TM gap above band 4 of a rectangular photonic crystal of round rods, with plane group p2mg

Light in the plane of an infinite crystal obeys −∇²E = (2πν)² εE, for the field perpendicular to the plane, where ν is 1 over the vacuum wavelength. The cell is spanned by perpendicular vectors of lengths 1 and 1.5. With centres in fractional coordinates, ε = 6 in discs of radius 0.1 centred at (1/4, 0.4) and (3/4, 0.6); ε = 6 in discs of radius 0.08 centred at (1/4, 3/4) and (3/4, 1/4); and ε = 1 elsewhere. Bound max ν₄(k) and min ν₅(k) over the Brillouin zone.

Bounds, including that on |k|, are rounded outwards (lower ones down, upper ones up). So are the percentages that bound gap/midgap, which come from the printed bounds on ν.

Wave vectors are listed in the reciprocal basis, so exp(2πi G·r) is periodic for integers G = (h, j), and |G|² = h² + (4/9)j². The discs fill f = 2×π×0.1²/1.5 ≈ 0.04189 and 2×π×0.08²/1.5 ≈ 0.026808 of the cell. So ε has mean 1.343 and Fourier coefficients 5 × Σ f F S, where F = 2J₁(x)/x at x = 2π|G| × radius, and S is the mean of exp(−2πi G·r) over the centres. These are the first few, with each entry calculated from unrounded values:

G | G² | x | F | S | coefficient
(0, 1) | 4/9 | 0.42, 0.34 | 0.978, 0.986 | −0.809, 0 | −0.166
(1, 0) | 1 | 0.63, 0.50 | 0.951, 0.969 | 0, 0 | 0
(1, 1) | 13/9 | 0.76, 0.60 | 0.930, 0.955 | −0.588, 1 | 0.013
(0, 2) | 16/9 | 0.84, 0.67 | 0.915, 0.945 | 0.309, −1 | −0.067
(1, 2) | 25/9 | 1.05, 0.84 | 0.869, 0.915 | 0.951, 0 | 0.173
(2, 0) | 4 | 1.26, 1.01 | 0.815, 0.879 | −1, −1 | −0.289
(0, 3) | 4 | 1.26, 1.01 | 0.815, 0.879 | 0.309, 0 | 0.053

Write [g] for a function's matrix in the kept plane waves. Ritz's method, with [ε], gives upper bounds. By Cauchy–Schwarz, multiplication by a positive g is at least the operator that is [1/g]⁻¹ on those waves and 0 on the rest. Apply that to g = c − ε, with a constant c > 6. The omitted waves then decouple and see ε = c. So replacing [ε] by c − [1/g]⁻¹ gives lower bounds, so long as each omitted wave has |k + G|² ≥ cν².

Symmetry and time reversal leave 1/4 of the zone, a quadrilateral with corners Γ = (0, 0), Y = (0, 1/2), X = (1/2, 0) and S = (1/2, 1/2). There |k| ≤ 0.601, so c = (least omitted |G| − 0.601)²/0.92², rounded down, serves up to ν = 0.92. Where a coarse search puts the edges:

waves | next G² | c | ν₄ at Y | ν₅ at (3/8, 0) | time
15 | 4 | 2.31 | ≤ 0.772, no lower bound | ≤ 0.786, no lower bound | 4 ms
47 | 97/9 | 8.49 | [0.660, 0.746] | [0.734, 0.776] | 10 ms
133 | 256/9 | 26.4 | [0.7249, 0.7325] | [0.7654, 0.7696] | 38 ms
349 | 676/9 | 76.8 | [0.7299, 0.7316] | [0.76804, 0.76881] | 0.3 s

With 349 waves, the symmetry points and corners have:

k | vacuum ν² | ν₄ | ν₅
Γ | 0, 4/9 (×2), 1 (×2) | [0.687, 0.689] | [0.836, 0.839]
Y | 1/9 (×2), 1 (×2), 10/9 (×4) | [0.729, 0.732] | [0.838, 0.841]
X | 1/4 (×2), 25/36 (×4) | [0.632, 0.634] | [0.777, 0.779]
S | 13/36 (×4), 5/4 (×4) | [0.535, 0.537] | [0.858, 0.860]

The quadratic form is convex in k. So on a triangle, the top Ritz value in the centre's four lowest states is greatest at a corner, and bounds ν₄ from above. Five triangles give ν₄ ≤ 0.7715, as the worst cell keeps the better bound that the same test gave on a larger cell, from which it was cut:

corners | its ν there | bound kept from a larger cell
Γ, Y, (1/4, 1/4) | 0.7045, 0.7727, 0.6912 | 0.7715 on Γ, Y, S
Γ, X, (1/4, 1/4) | 0.7586, 0.6954, 0.6904 | –
(1/4, 1/4), Y, (1/4, 1/2) | 0.6855, 0.7648, 0.7005 | –
(1/4, 1/4), (1/4, 1/2), S | 0.7104, 0.6912, 0.5610 | –
(1/4, 1/4), X, S | 0.7076, 0.6800, 0.5649 | –

For ν₅, take the lower-bound form, replace it by its tangent in k at the centre, and add a large penalty, of rank four, on its own four lowest states there. The least eigenvalue is then at most ν₅², and concave in k, so it's least at a corner. Five triangles give ν₅ ≥ 0.7236:

corners | its ν there
Γ, Y, (1/4, 1/4) | 0.8106, 0.8039, 0.7804
Γ, (1/4, 0), (1/4, 1/4) | 0.8245, 0.7897, 0.7739
(1/4, 0), X, (1/4, 1/4) | 0.7816, 0.7259, 0.7856
(1/4, 1/4), Y, S | 0.7827, 0.8057, 0.7839
(1/4, 1/4), X, S | 0.7665, 0.7236, 0.8270

Now bisect the worst cell repeatedly, each half keeping its parent's bound if that is better.

triangles | max ν₄ ≤ | min ν₅ ≥ | gap/midgap ≥ | time
2 + 2 | 0.7854 | 0.6588 | not proved | 0.2 s
5 + 5 | 0.7715 | 0.7236 | not proved | 0.5 s
20 + 20 | 0.7321 | 0.7642 | 4.2% | 2.4 s
80 + 80 | 0.7316 | 0.7655 | 4.5% | 11 s

So 0.7316 < ν < 0.7655 has no TM mode. Conversely ν₄ ≥ 0.7299 at Y and ν₅ ≤ 0.7663 at (13/32, 0), which encloses both edges and limits the ratio to 4.9%. Before rounding, the cutoff's uncertainty in those two levels makes up 94% of the enclosures' combined width. Those two Ritz states hold 70% and 21% of their electric energy where ε = 6.

TE modes fill this gap: band 4 runs from below 0.578 at S to above 0.919 at Y.

With 147 waves and other sizes:

radius | max ν₄ | min ν₅
0.085, 0.065 | [0.781, 0.795] | [0.782, 0.788]
0.095, 0.075 | [0.741, 0.752] | [0.769, 0.774]
0.105, 0.085 | [0.704, 0.714] | [0.755, 0.761]
0.115, 0.095 | [0.671, 0.681] | [0.740, 0.745]

Raising ε anywhere lowers every frequency, so 0.752 < ν < 0.755 stays free of TM modes even if each radius errs independently by up to 0.005.